N-representability conditions along a potential curve: starting from 6 electrons in 5 orbitals of the molecule CC=C(C)Cl with its C3–C4 bond stretched to 1.75 Å

We compare three geometries.
A. The molecule C₄H₇Cl (SMILES CC=C(C)Cl, with its heavy atoms numbered from the left), with its C3–C4 bond stretched from 1.49 to 1.75 Å. Its heavy atoms lie in the xy plane. Bond lengths in Å: C2–C3 1.32.
B. The molecule C₄H₇Cl, with its C3–C4 bond stretched from 1.49 to 2.60 Å. Its heavy atoms lie in the xy plane. Bond lengths in Å: C2–C3 1.32.
C. The molecule C₄H₇Cl, with its C3–C4 bond stretched from 1.49 to 3.85 Å. Its heavy atoms lie in the xy plane. Bond lengths in Å: C2–C3 1.32.

We keep 6 electrons in 5 localized RHF/6-31G orbitals, and freeze the other 42. Filled in the mean field: 1 = p(Cl), 2 = πz(C2–C3), 3 = σ(C3–C4). Empty: 4 = σ*(C3–C4), 5 = πz*(C2–C3).

H = Σ h_pq E_pq + ½ Σ (pq|rs)(E_pq E_rs − δ_qr E_ps), where E_pq = a_p†a_q + b_p†b_q, and a and b annihilate up and down electrons. Our bounds are for this finite model, defined by these rounded integrals, with h_pq = h_qp, (pq|rs) = (qp|rs) = (rs|pq) and all others zero. Repulsion integrals under 2 were replaced by their mean field. All energies are in millihartree. H leaves out the nuclear repulsion and the frozen electrons' energy, which change with the geometry, so only the gaps can be compared between geometries. Each integral is given at A/B/C.
h11 = −1906/−1867/−1837, h22 = −2024/−1940/−1904, h33 = −2418/−1969/−1841, h44 = −1735/−1608/−1396, h55 = −1718/−1645/−1623, h13 = −55/−81/−108, h14 = −22/−5/39, h25 = 276/240/235, h34 = −258/−341/−420
(11|11) = 527/523/513, (11|22) = 229/228/226, (11|33) = 233/218/214, (11|44) = 229/211/192, (11|55) = 233/234/234, (22|22) = 461/461/460, (22|33) = 359/322/314, (22|44) = 349/286/232, (22|55) = 468/468/468, (33|33) = 615/475/427, (33|44) = 578/442/355, (33|55) = 369/333/331, (44|44) = 590/473/399, (44|55) = 361/296/243, (55|55) = 499/497/497
(13|13) = 2/3/5, (14|14) = 4/8/15, (23|23) = 20/19/23, (24|24) = 13/10/8, (25|25) = 141/142/141, (34|34) = 156/156/163, (35|35) = 23/24/30, (45|45) = 18/14/11
(11|13) = 7/10/16, (11|14) = −21/−36/−52, (11|25) = −36/−36/−35, (11|34) = 33/43/50, (22|13) = 4/10/16, (22|14) = 8/7/0, (22|25) = −9/−5/−2, (22|34) = 89/104/115, (33|13) = −4/4/12, (33|14) = 18/22/18, (33|25) = −108/−92/−94, (33|34) = 30/61/98, (44|13) = −5/−4/−7, (44|14) = 20/26/30, (44|25) = −102/−74/−54, (44|34) = 2/−12/−31, (55|13) = 4/10/17, (55|14) = 7/7/0, (55|25) = 4/3/0, (55|34) = 97/113/127
(13|14) = 0/0/−4, (13|25) = −2/−5/−7, (13|34) = 9/16/24, (14|25) = −2/−3/0, (14|34) = −5/−8/−16, (23|24) = 15/13/12, (23|35) = −21/−20/−25, (23|45) = −18/−15/−15, (24|35) = −16/−14/−13, (24|45) = −15/−11/−8, (25|34) = −43/−48/−52, (35|45) = 20/18/18

We want one set of conditions that bounds the energy E of the lowest singlet well at all three geometries. Which are needed where? The variational 2-RDM (two-electron reduced density matrix) lower bound, or bootstrap, is a semidefinite program. Its unknowns are the one- and two-body moments (expectation values), and it minimizes ⟨H⟩ under conditions that the true state meets. The moments that it finds, the minimizer, need not be those of any state. They can be taken real, and averaged over spin rotations and the changes of orbitals' signs that leave H unchanged. We start with the sum rules ⟨N⟩ = 6, ⟨E_pq N⟩ = 6⟨E_pq⟩ and ⟨S²⟩ = 0, and with ⟨O†O⟩ ≥ 0 for every O that removes two electrons (the P condition), adds two (Q) or moves one (G). At each step we try further conditions, going on to larger ones, up to a limit, if none gains much. We shortlist them by their results, and from that list keep the cheapest that lowers the largest gap at least nine tenths as much as the best.

For orbital 1, say, α1 = a1†a1, β1 = b1†b1, α1′ = 1 − α1, n1 = E11, m1 = 2 − n1, S1 is its spin, and z1, s1 and d1 project on zero, single and double occupation. Numbers are computed in floating point unless they are called proved. Proved bounds are rounded outwards. Unproved energies and gains can be off by 1 in their last digit, as we round them so that they add up. Working uses the printed numbers, an expectation value given without working uses the unrounded moments, and a 0 may be a small number rounded.

The upper bounds come from trial states. Their main configurations are given as the number of electrons in each orbital, with their weights rounded down.
At A, the lowest singlet eigenvector is at −7902.992, with 22200 94.7%, 20202 3.4%, 22020 1.3%, 21111 0.36%, 20022 0.05%.
At B, the lowest singlet eigenvector is at −7143.089, with 22200 88.1%, 22020 6.5%, 20202 3.3%, 21111 1.0%, 22110 0.39%, 20022 0.30%.
At C, the lowest singlet eigenvector is at −6906.092, with 22200 79.3%, 22020 11.8%, 20202 2.9%, 22110 2.6%, 21111 1.5%, 12120 0.74%.

Step 1. P, Q and G leave gaps of 2.049, 3.313 and 4.164.

We look at A. We show a few of the moments, rounded, in units of 10⁻⁴. We mostly pick ones that differ a lot from the trial state's, or that a test below depends on.
moment | meaning | trial state | minimizer
z3 | σ(C3–C4) empty | 140 | 164
m2m3 | holes in πz(C2–C3) times holes in σ(C3–C4) | 61 | 170
m2n4 | holes in πz(C2–C3) times electrons in σ*(C3–C4) | 63 | 170
n4n5 | electrons in σ*(C3–C4) times electrons in πz*(C2–C3) | 61 | 170
E43² | a pair from σ(C3–C4) to σ*(C3–C4) | −2331 | −2470
E52² | a pair from πz(C2–C3) to πz*(C2–C3) | −3683 | −3783
E32E54 | electrons from πz(C2–C3) to σ(C3–C4) and from σ*(C3–C4) to πz*(C2–C3) | 362 | 423
Against the trial state, the minimizer changes the terms of H that move no electrons by +2.48. Among the others, it saves most on moving a pair from σ(C3–C4) to σ*(C3–C4) (−2.17), then a pair from πz(C2–C3) to πz*(C2–C3) (−1.41), then two electrons from πz(C2–C3) and σ(C3–C4) to σ*(C3–C4) and πz*(C2–C3) (−0.86).
With K = n4 + n5 electrons excited, ⟨K(K − 1)⟩/⟨K⟩ would be 1 for double excitations alone. It is 1.04 in the trial state and 1.29 in the minimizer, whose excitations come in larger bunches.

To find the numbered tests, we scan thousands of simple inequalities at the minimizer, and pick a few that it breaks, favouring short ones with a large estimated gain.

Erdahl's T2 condition is ⟨O†O + OO†⟩ ≥ 0 for any sum O of products of a creator followed by two annihilators. The three-body terms cancel.
(1) This tests the amplitude for moving two electrons from πz(C2–C3) and σ*(C3–C4) to σ(C3–C4) and πz*(C2–C3) with the T2 operators u = b3†a3a4, v = b2†a3a5 and w = b3†a2a5, writing (u,v) for ⟨u†v + vu†⟩.
(u,u) = ⟨α3β3′α4 + α3′β3α4′⟩ = ⟨½ m3 − z3 + ⅔ S3·S4⟩ = ½(338) − 164 + ⅔(−6) = 1
(v,v) = ⟨β2′α3α5 + β2α3′α5′⟩ = ⟨½ m3 − ¼ m2m3 + ¼ m2n5 − ¼ m3n5 + ⅓ S2·S3 + ⅓ S2·S5 + ⅓ S3·S5⟩ = ½(338) − ¼(170) + ¼(1530) − ¼(170) + ⅓(−5) + ⅓(−5) + ⅓(5) ≈ 465
(w,w) = ⟨α2β3′α5 + α2′β3α5′⟩ = ⟨½ m2 − ¼ m2m3 − ¼ m2n5 + ¼ m3n5 + ⅓ S2·S3 + ⅓ S2·S5 + ⅓ S3·S5⟩ = ½(769) − ¼(170) − ¼(1530) + ¼(170) + ⅓(−5) + ⅓(−5) + ⅓(5) ≈ 0.3
(u,v) = ⟨−a5†b3†b2a4⟩ = ⟨−⅓ E32E54 − ⅙ E52E34⟩ = −⅓(423) − ⅙(−261) = −97.5
(u,w) = ⟨a2†a5†a4a3⟩ = ⟨⅙ E23E54 − ⅙ E53E24⟩ = ⅙(7) − ⅙(7) = 0
(v,w) = ⟨−a3†b3†b2a2⟩ = ⟨−½ E32²⟩ = −½(50) = −25
For O = 5u + v + w, (O,O) = 25(1) + 465 + 0.3 + 10(−97.5) + 10(0) + 2(−25) ≈ −535, which is impossible. The trial state gives 38.

We look at B.
moment | meaning | trial state | minimizer
m3n5 | holes in σ(C3–C4) times electrons in πz*(C2–C3) | 240 | 448
S2·S3 | spin correlation of πz(C2–C3) and σ(C3–C4) | −76 | −10
S4·S5 | spin correlation of σ*(C3–C4) and πz*(C2–C3) | −76 | −10
E43² | a pair from σ(C3–C4) to σ*(C3–C4) | −5003 | −5168
E52² | a pair from πz(C2–C3) to πz*(C2–C3) | −3760 | −4008
Against the trial state, the minimizer changes the terms of H that move no electrons by +4.01. Among the others, it saves most on moving a pair from πz(C2–C3) to πz*(C2–C3) (−3.53), then a pair from σ(C3–C4) to σ*(C3–C4) (−2.58), then a pair from σ(C3–C4) to πz*(C2–C3) (−1.46).
⟨K(K − 1)⟩/⟨K⟩ is 1.34, against 1.09 in the trial state.

T1 is like T2, but for products of three annihilators.
(2) This tests the amplitude for moving two electrons from πz(C2–C3) and σ*(C3–C4) to σ(C3–C4) and πz*(C2–C3) with the T1 operators u = a2b3a5, v = b2a3a5 and w = a2b2a4.
(u,u) = ⟨α2β3α5 + α2′β3′α5′⟩ = ⟨½ n5 + ¼ m2m3 − ¼ m2n5 − ¼ m3n5 − ⅓ S2·S3 + ⅓ S2·S5 − ⅓ S3·S5⟩ = 2
(v,v) = ⟨β2α3α5 + β2′α3′α5′⟩ = ⟨½ n5 + ¼ m2m3 − ¼ m2n5 − ¼ m3n5 − ⅓ S2·S3 − ⅓ S2·S5 + ⅓ S3·S5⟩ = 11
(w,w) = ⟨α2β2α4 + α2′β2′α4′⟩ = ⟨½ n4 + z2 − ½ m2n4⟩ = 1009
(u,v) = ⟨−a2†b3†b2a3⟩ = ⟨⅔ S2·S3⟩ = −7
(u,w) = ⟨a5†b3†b2a4⟩ = ⟨⅓ E32E54 + ⅙ E52E34⟩ = 231
(v,w) = ⟨−a3†a5†a4a2⟩ = ⟨−⅙ E32E54 + ⅙ E52E34⟩ = −247
For O = 2u − 2v − w, (O,O) = 4(2) + 4(11) + 1009 − 8(−7) − 4(231) + 4(−247) = −795, which is impossible. The trial state gives 79.

We look at C.
moment | meaning | trial state | minimizer
d5 | πz*(C2–C3) doubly occupied | 368 | 464
m2n5 | holes in πz(C2–C3) times electrons in πz*(C2–C3) | 1636 | 1903
S2·S3 | spin correlation of πz(C2–C3) and σ(C3–C4) | −118 | −36
S4·S5 | spin correlation of σ*(C3–C4) and πz*(C2–C3) | −118 | −38
E52² | a pair from πz(C2–C3) to πz*(C2–C3) | −3716 | −4056
Against the trial state, the minimizer changes the terms of H that move no electrons by +5.40. Among the others, it saves most on moving a pair from πz(C2–C3) to πz*(C2–C3) (−4.80), then a pair from σ(C3–C4) to σ*(C3–C4) (−2.46), then a pair from σ(C3–C4) to πz*(C2–C3) (−1.78).
⟨K(K − 1)⟩/⟨K⟩ is 1.22, against 1.06 in the trial state.

(3) This tests the amplitude for moving two electrons from πz(C2–C3) and σ*(C3–C4) to σ(C3–C4) and πz*(C2–C3) with the T2 operators u = b5†a2a5 and v = b4†a3a5.
(u,u) = ⟨α2α5β5′ + α2′α5′β5⟩ = ⟨½ n5 − d5 + ⅔ S2·S5⟩ = ½(973) − 464 + ⅔(−17) ≈ 11.2
(v,v) = ⟨α3β4′α5 + α3′β4α5′⟩ = ⟨½ n5 + ¼ m3n4 − ¼ m3n5 − ¼ n4n5 + ⅓ S3·S4 + ⅓ S3·S5 + ⅓ S4·S5⟩ = ½(973) + ¼(5705) − ¼(619) − ¼(644) + ⅓(−219) + ⅓(22) + ⅓(−38) ≈ 1519
(u,v) = ⟨−a3†b5†b4a2⟩ = ⟨−⅓ E32E54 − ⅙ E52E34⟩ = −⅓(1318) − ⅙(−595) ≈ −340
For O = 5u + v, (O,O) = 25(11.2) + 1519 + 10(−340) = −1601, which is impossible. The trial state gives 259.

(4) This tests the amplitude for moving two electrons from πz(C2–C3) and σ*(C3–C4) to σ(C3–C4) and πz*(C2–C3) with the T1 operators u = a2a4b5, v = a2b3a5 and w = a3a5b5.
(u,u) = ⟨α2α4β5 + α2′α4′β5′⟩ = ⟨½ m2 − ¼ m2n4 − ¼ m2n5 + ¼ n4n5 + ⅓ S2·S4 − ⅓ S2·S5 − ⅓ S4·S5⟩ = 37
(v,v) = ⟨α2β3α5 + α2′β3′α5′⟩ = ⟨½ n5 + ¼ m2m3 − ¼ m2n5 − ¼ m3n5 − ⅓ S2·S3 + ⅓ S2·S5 − ⅓ S3·S5⟩ = 10
(w,w) = ⟨α3α5β5 + α3′α5′β5′⟩ = ⟨½ m3 + d5 − ½ m3n5⟩ = 1658
(u,v) = ⟨−a4†b5†b3a5⟩ = ⟨−⅙ E43n5 − ⅓ E53E45⟩ = 36
(u,w) = ⟨a3†a5†a4a2⟩ = ⟨⅙ E32E54 − ⅙ E52E34⟩ = 319
(v,w) = ⟨−a3†b5†b3a2⟩ = ⟨⅙ E52m3 − ⅓ E53E32⟩ = −92
For O = 4u − 3v − w, (O,O) = 16(37) + 9(10) + 1658 − 24(36) − 8(319) + 6(−92) = −1628, which is impossible. The trial state gives 273. Mixing in 1628/1901 ≈ 86% of the trial state would repair it, so alone it can close at most that much of the gap.

T2′ extends T2 by letting each of its two squares add its own single annihilators, on any of the same orbitals, to O. Braces limit O to some orbitals. Three sets in braces give the orbitals for each of O's three factors. Doublet or quartet limits O to that spin.
A condition's cost is its number of Lagrange multipliers: one for an equation or inequality, and r(r + 1)/2 for each spin block with r rows, which makes 1000 for P, Q and G. Its gain is the rise in the bound when we add it and solve again.
To search for good orbitals for a type of condition, we estimate the gains of many choices at one geometry, solve with up to three of the most promising, and list the best at that geometry. Other candidates may just take the orbitals of a numbered test. In all we solve with 19 conditions, and list 13.
condition | cost | gain at A | gain at B | gain at C | largest gap
(2) alone | 1 | 0.810 | 1.407 | 0.691 | 3.473
(4) alone | 1 | 0.325 | 0.868 | 1.226 | 2.938
(3) with any coefficients | 3 | 0.772 | 1.479 | 1.452 | 2.712
T2′ on {5}†{3}{5} | 22 | 0.038 | 0.012 | 0.012 | 4.152
T1 on {2,3,5} | 37 | 0.328 | 0.501 | 0.583 | 3.581
T1 on {2,5}{2,5}{3,4,5} | 58 | 1.468 | 2.337 | 2.871 | 1.293
quartet T2 on {2,3,4,5}†{2,5}{4,5} | 78 | 1.217 | 2.308 | 2.423 | 1.741
T2 on {3,4,5}†{5}{2,3} | 99 | 0.896 | 1.791 | 1.835 | 2.329
T2′ on {2,3}†{5}{2,3} | 115 | 0.120 | 0.040 | 0.006 | 4.158
(1) for every choice of orbitals | 120 | 1.194 | 1.281 | 1.209 | 2.955
(2) for every choice of orbitals | 120 | 0.948 | 1.607 | 0.708 | 3.456
(4) for every choice of orbitals | 120 | 0.494 | 0.884 | 1.226 | 2.938
(3) for every choice of orbitals | 120 | 0.929 | 1.575 | 1.477 | 2.687
We keep T1 on {2,5}{2,5}{3,4,5}, and the gaps become 0.581, 0.976 and 1.293.

Step 2. The largest gap is at C.
moment | meaning | trial state | minimizer
m2n4 | holes in πz(C2–C3) times electrons in σ*(C3–C4) | 421 | 366
m2n5 | holes in πz(C2–C3) times electrons in πz*(C2–C3) | 1636 | 1676
S3·S5 | spin correlation of σ(C3–C4) and πz*(C2–C3) | −6 | 3
E53² | a pair from σ(C3–C4) to πz*(C2–C3) | −291 | −657
E52E43 | electrons from πz(C2–C3) to πz*(C2–C3) and from σ(C3–C4) to σ*(C3–C4) | 1021 | 1237

(5) This tests the amplitude for moving a pair from σ*(C3–C4) to πz*(C2–C3) with the T2 operators u = b4†a2a5 and v = b5†a2a4.
(u,u) = ⟨α2β4′α5 + α2′β4α5′⟩ = ⟨½ n5 + ¼ m2n4 − ¼ m2n5 − ¼ n4n5 + ⅓ S2·S4 + ⅓ S2·S5 + ⅓ S4·S5⟩ = ½(945) + ¼(366) − ¼(1676) − ¼(386) + ⅓(−7) + ⅓(−11) + ⅓(−130) ≈ −0.8, which is already impossible
(v,v) = ⟨α2α4β5′ + α2′α4′β5⟩ = ⟨½ n4 − ¼ m2n4 + ¼ m2n5 − ¼ n4n5 + ⅓ S2·S4 + ⅓ S2·S5 + ⅓ S4·S5⟩ = ½(3069) − ¼(366) + ¼(1676) − ¼(386) + ⅓(−7) + ⅓(−11) + ⅓(−130) ≈ 1716
(u,v) = ⟨−a5†b5†b4a4⟩ = ⟨−½ E54²⟩ = −½(277) = −138.5
For O = 18u + v, (O,O) = 324(−0.8) + 1716 + 36(−138.5) ≈ −3529, which is impossible. The trial state gives 437.

(6) An odd number of electrons in πz(C2–C3), σ*(C3–C4) and πz*(C2–C3) leaves a net spin. With Y = m2 + n4 − n5 − 1 and T = S2 + S4 + S5, Y + 2Tz is odd, so its square is at least 1, and averaging over rotations gives 3Y² + 4T² ≥ 3.
⟨Y²⟩ = ⟨1 − m2 − n4 + 3 n5 + 2 z2 + 2 d4 + 2 d5 + 2 m2n4 − 2 m2n5 − 2 n4n5⟩ = 9557
⟨T²⟩ = ⟨¾ s2 + ¾ s4 + ¾ s5 + 2 S2·S4 + 2 S2·S5 + 2 S4·S5⟩ = 325
⟨3Y² + 4T² − 3⟩ = 3(9557) + 4(325) − 30000 = −29, which is impossible. The trial state gives 69. So alone it can close at most 29/98 ≈ 30% of the gap.

We solve with 14 conditions, and list 8.
condition | cost | gain at A | gain at B | gain at C | largest gap
(5) alone | 1 | 0.141 | 0.194 | 0.165 | 1.128
(6) alone | 1 | 0.000 | 0.005 | 0.007 | 1.286
(5) with any coefficients | 3 | 0.141 | 0.195 | 0.168 | 1.125
quartet T1 on {1,2,3,4} | 10 | 0.000 | 0.000 | 0.000 | 1.293
T2 on {4,5}†{2}{4,5} | 46 | 0.145 | 0.195 | 0.168 | 1.125
quartet T2 on {1,4}†{2,4,5}{3,4,5} | 78 | 0.128 | 0.200 | 0.130 | 1.163
T2 on {4,5}†{4}{1,2,3,4} | 126 | 0.201 | 0.077 | 0.008 | 1.285
T1 on {3,4}{4,5}{1,3,5} | 130 | 0.267 | 0.318 | 0.441 | 0.852
We keep T1 on {3,4}{4,5}{1,3,5}, and the gaps become 0.314, 0.658 and 0.852.

Step 3. The largest gap is at C.
moment | meaning | trial state | minimizer
z2 | πz(C2–C3) empty | 365 | 371
m2m3 | holes in πz(C2–C3) times holes in σ(C3–C4) | 411 | 338
m2n5 | holes in πz(C2–C3) times electrons in πz*(C2–C3) | 1636 | 1673
m3n5 | holes in σ(C3–C4) times electrons in πz*(C2–C3) | 421 | 355
E52E43 | electrons from πz(C2–C3) to πz*(C2–C3) and from σ(C3–C4) to σ*(C3–C4) | 1021 | 1199

(7) X = n5 − m2, the electrons in πz(C2–C3) and πz*(C2–C3) less 2, takes integer values, so X² ≥ X.
⟨X⟩ = ⟨n5 − m2⟩ = 938 − 923 = 15
⟨X²⟩ = ⟨m2 + n5 + 2 z2 + 2 d5 − 2 m2n5⟩ = 923 + 938 + 2(371) + 2(376) − 2(1673) = 9
⟨½X(X − 1)⟩ = ½(9) − ½(15) = −3, which is impossible. The trial state gives 3. So alone it can close at most 3/6 ≈ 50% of the gap.

(8) This tests the amplitude for moving two electrons from σ(C3–C4) and σ*(C3–C4) to πz(C2–C3) and πz*(C2–C3) with the T1 operators u = a2b2a5, v = a2a5b5 and w = a2b3a4.
(u,u) = ⟨α2β2α5 + α2′β2′α5′⟩ = ⟨½ n5 + z2 − ½ m2n5⟩ = ½(938) + 371 − ½(1673) = 3.5
(v,v) = ⟨α2α5β5 + α2′α5′β5′⟩ = ⟨½ m2 + d5 − ½ m2n5⟩ = ½(923) + 376 − ½(1673) = 1
(w,w) = ⟨α2β3α4 + α2′β3′α4′⟩ = ⟨½ n4 + ¼ m2m3 − ¼ m2n4 − ¼ m3n4 − ⅓ S2·S3 + ⅓ S2·S4 − ⅓ S3·S4⟩ = ½(3062) + ¼(338) − ¼(358) − ¼(5500) − ⅓(−125) + ⅓(1) − ⅓(−198) = 259
(u,v) = ⟨b5†b2α2′ − b5†b2α5⟩ = ⟨−½ E52n5 + ½ E52m2⟩ = −½(112) + ½(115) = 1.5
(u,w) = ⟨a5†b2†b3a4⟩ = ⟨⅓ E23E54 + ⅙ E53E24⟩ = ⅓(121) + ⅙(−50) = 32
(v,w) = ⟨−a5†b5†b3a4⟩ = ⟨−½ E53E54⟩ = −½(42) = −21
For O = 7u − 7v − w, (O,O) = 49(3.5) + 49(1) + 259 − 98(1.5) − 14(32) + 14(−21) = −409.5, which is impossible. The trial state gives 95. So alone it can close at most 409.5/504.5 ≈ 81% of the gap.

We can ask that a few orbitals have a positive reduced density matrix, with only the electron numbers and spins that the other orbitals can complete. Its higher moments are new unknowns, shared with any other condition on those orbitals.
We solve with 27 conditions, and list 12. From a long list like this one we also drop some at random, but never the best of all at that geometry.
condition | cost | gain at A | gain at B | gain at C | largest gap
(8) alone | 1 | 0.016 | 0.065 | 0.084 | 0.768
(7) alone | 1 | 0.000 | 0.000 | 0.012 | 0.840
density matrix of {2,5} | 15 | 0.001 | 0.000 | 0.012 | 0.840
T1 on {2}{4,5}{2,3,5} | 51 | 0.050 | 0.107 | 0.095 | 0.757
quartet T2 on {2,4}†{2,4,5}{3,4,5} | 78 | 0.043 | 0.100 | 0.101 | 0.751
density matrix of {2,3,5} | 91 | 0.092 | 0.142 | 0.159 | 0.693
T2 on {2,3,5}†{4}{2,3} | 99 | 0.072 | 0.000 | 0.000 | 0.852
T1 on {2,3}{4,5}{2,3,5} | 115 | 0.115 | 0.160 | 0.161 | 0.691
T2 on {3,4,5}†{5}{2,3,4} | 216 | 0.048 | 0.110 | 0.121 | 0.731
T1 on {2,3,4,5} | 220 | 0.161 | 0.217 | 0.208 | 0.644
quartet T2 on {1,3,5}†{1,3,4,5}{2,3,4,5} | 465 | 0.065 | 0.152 | 0.155 | 0.697
density matrix of {2,3,4,5} | 475 | 0.309 | 0.638 | 0.819 | 0.033
We keep the density matrix of {2,3,4,5}, and the gaps become 0.005, 0.020 and 0.033.

The non-parallelity error, the largest gap less the smallest, has gone from 2.115 to 0.028. For comparison, P, Q and G would leave 0.099, 0.290 and 0.363 with all of T1 at a cost of 875, or 0.018, 0.069 and 0.077 with all of T2′ at a cost of 10455.

For the conditions that we kept, the Lagrange multipliers write H as a constant plus terms with nonnegative expectation values (a sum-of-squares certificate, too long to print). Rounding them and the trial states, checking in exact arithmetic and rounding the result outwards proves −7902.998 ≤ E(A) ≤ −7902.992, −7143.109 ≤ E(B) ≤ −7143.088 and −6906.126 ≤ E(C) ≤ −6906.092.
Evaluating the certificate in the trial state shows where the remaining gap at C is, rounded so as to add up: 0.001 in P, 0.009 in Q, 0.019 in G and 0.004 in the density matrix of {2,3,4,5}. The other conditions have under 0.001 each.